Quantum Max Cut on a tube of 5 stacked triangles

On 15 qubits, hᵢⱼ = (1 − SWAPᵢⱼ)/2 projects on a singlet. Bound the top eigenvalue λ of Σ hᵢⱼ over the 27 edges 1–2, 1–3, 1–4, 2–3, 2–5, 3–6, 4–5, 4–6, 4–7, 5–6, 5–8, 6–9, 7–8, 7–9, 7–10, 8–9, 8–11, 9–12, 10–11, 10–12, 10–13, 11–12, 11–14, 12–15, 13–14, 13–15, 14–15.

Bounds are rounded outwards (lower ones down, upper ones up). Percentages come from the printed bounds, and the share of λ that the matching achieves is rounded down.

Any state's score bounds λ from below. A maximum cut, {1,3,5,7,9,11,13,15} | {2,4,6,8,10,12,14}, misses 1–3, 4–6, 7–9, 10–12, 13–15, and scores 22/2 as a product state. Singlets on the matching 1–3, 4–7, 5–8, 6–9, 10–13, 11–14, 12–15 leave 1/4 on the other edges, and score 7 + 20/4 = 12.

From above, a star of d edges has Σh ≤ (d+1)/2, so the positive parts of 2⟨h⟩ − 1 form a fractional matching. Its dual, yᵢ + yⱼ ≥ 1 with y = 1/2 on every vertex, gives λ ≤ (27 + 7.5)/2 = 17.25.

Squares of Hermitian operators are nonnegative, and expand by h² = h and {hᵢⱼ, hᵢₖ} = (hᵢⱼ + hᵢₖ − hⱼₖ)/2. Images are under the 12 symmetries generated by (2 3)(5 6)(8 9)(11 12)(14 15), (1 2)(4 5)(7 8)(10 11)(13 14) and (1 13)(2 14)(3 15)(4 10)(5 11)(6 12).
  (9 − 5(h₁,₄ + h₄,₇) − 2(h₄,₅ + h₄,₆))² = 81 − 42.5(h₁,₄ + h₄,₇) − 20(h₄,₅ + h₄,₆) − 5(h₁,₅ + h₁,₆ + h₅,₇ + h₆,₇) − 12.5h₁,₇ − 2h₅,₆, weight 7, 6 images
  (3 − 2(h₁,₂ + h₁,₃ + h₂,₃))² = 9 − 6(h₁,₂ + h₁,₃ + h₂,₃), weight 50, 2 images
  (3 − 2(h₄,₅ + h₄,₆ + h₅,₆))² = 9 − 6(h₄,₅ + h₄,₆ + h₅,₆), weight 1, 2 images
  (3 − 2(h₇,₈ + h₇,₉ + h₈,₉))² = 9 − 6(h₇,₈ + h₇,₉ + h₈,₉), weight 50
The weighted sum is ≥ 0, with constant 6×7×81 + 2×50×9 + 2×9 + 50×9 = 4770. Dropping non-edges, each coefficient of −h should reach 300:
  1–2, 1–3, 2–3, 13–14, 13–15, 14–15: 50×6 = 300
  1–4, 2–5, 3–6, 10–13, 11–14, 12–15: 7×42.5 = 297.5, short by 2.5 each
  4–5, 4–6, 5–6, 10–11, 10–12, 11–12: 2×7×20 + 7×2 + 6 = 300
  4–7, 5–8, 6–9, 7–10, 8–11, 9–12: 7×42.5 = 297.5, short by 2.5 each
  7–8, 7–9, 8–9: 50×6 = 300
Since h ≤ 1, λ ≤ (4770 + 30)/300 = 16.

Diagonalization certifies 14.6463 ≤ λ ≤ 14.6464. Measured from the lower end, the stars are 18% off and these squares 9.2%. At level k of a hierarchy, a semidefinite program finds the best sum of squares of degree-k polynomials in Paulis or swaps:
  Pauli level 1 (15 moments): λ ≤ 21.3751, 46% off
  swap level 1 (401 moments, 0.2 s): λ ≤ 15.2214, 3.9% off
  Pauli level 2 (401 moments, 0.4 s): λ ≤ 15.0199, 2.6% off

Uncertified ⟨h⟩ at swap level 1 (in brackets, one of several top eigenstates, symmetrized), for one edge of each symmetry class: 0.48 (0.46) on 1–2, 0.76 (0.74) on 1–4, 0.43 (0.43) on 4–5, 0.62 (0.59) on 4–7, 0.49 (0.44) on 7–8. The relaxation puts 31.826 on the 105 pairs within {1…15}, where a total spin ≥ 1/2 allows (15 − 1)(15 + 3)/8 = 31.5. That constraint alone gives 15.1624, closing 10% of the gap.

Total spin 15/2 scores 0. For each lower total spin S, the top eigenvalue, and its bound from swap level 1 with ⟨hS²⟩ = S(S+1)⟨h⟩ imposed:
  S = 13/2, irrep [14,1], dimension 15 − 1 = 14: x/2 ≈ 3.309, where x² − 11x + 29 = 0; bound 3.466
  S = 11/2, irrep [13,2], dimension 105 − 15 = 90: 6.215; bound 6.722
  S = 9/2, irrep [12,3], dimension 455 − 105 = 350: 8.786; bound 9.505
  S = 7/2, irrep [11,4], dimension 1365 − 455 = 910: 10.844; bound 11.706
  S = 5/2, irrep [10,5], dimension 3003 − 1365 = 1638: 12.618; bound 13.374
  S = 3/2, irrep [9,6], dimension 5005 − 3003 = 2002: 13.940; bound 14.539
  S = 1/2, irrep [8,7], dimension 6435 − 5005 = 1430: 14.646; bound 15.162
Only S = 1/2 has a bound reaching λ.

By the printed squares alone, the matching achieves 12/16 ≥ 75.0% of λ.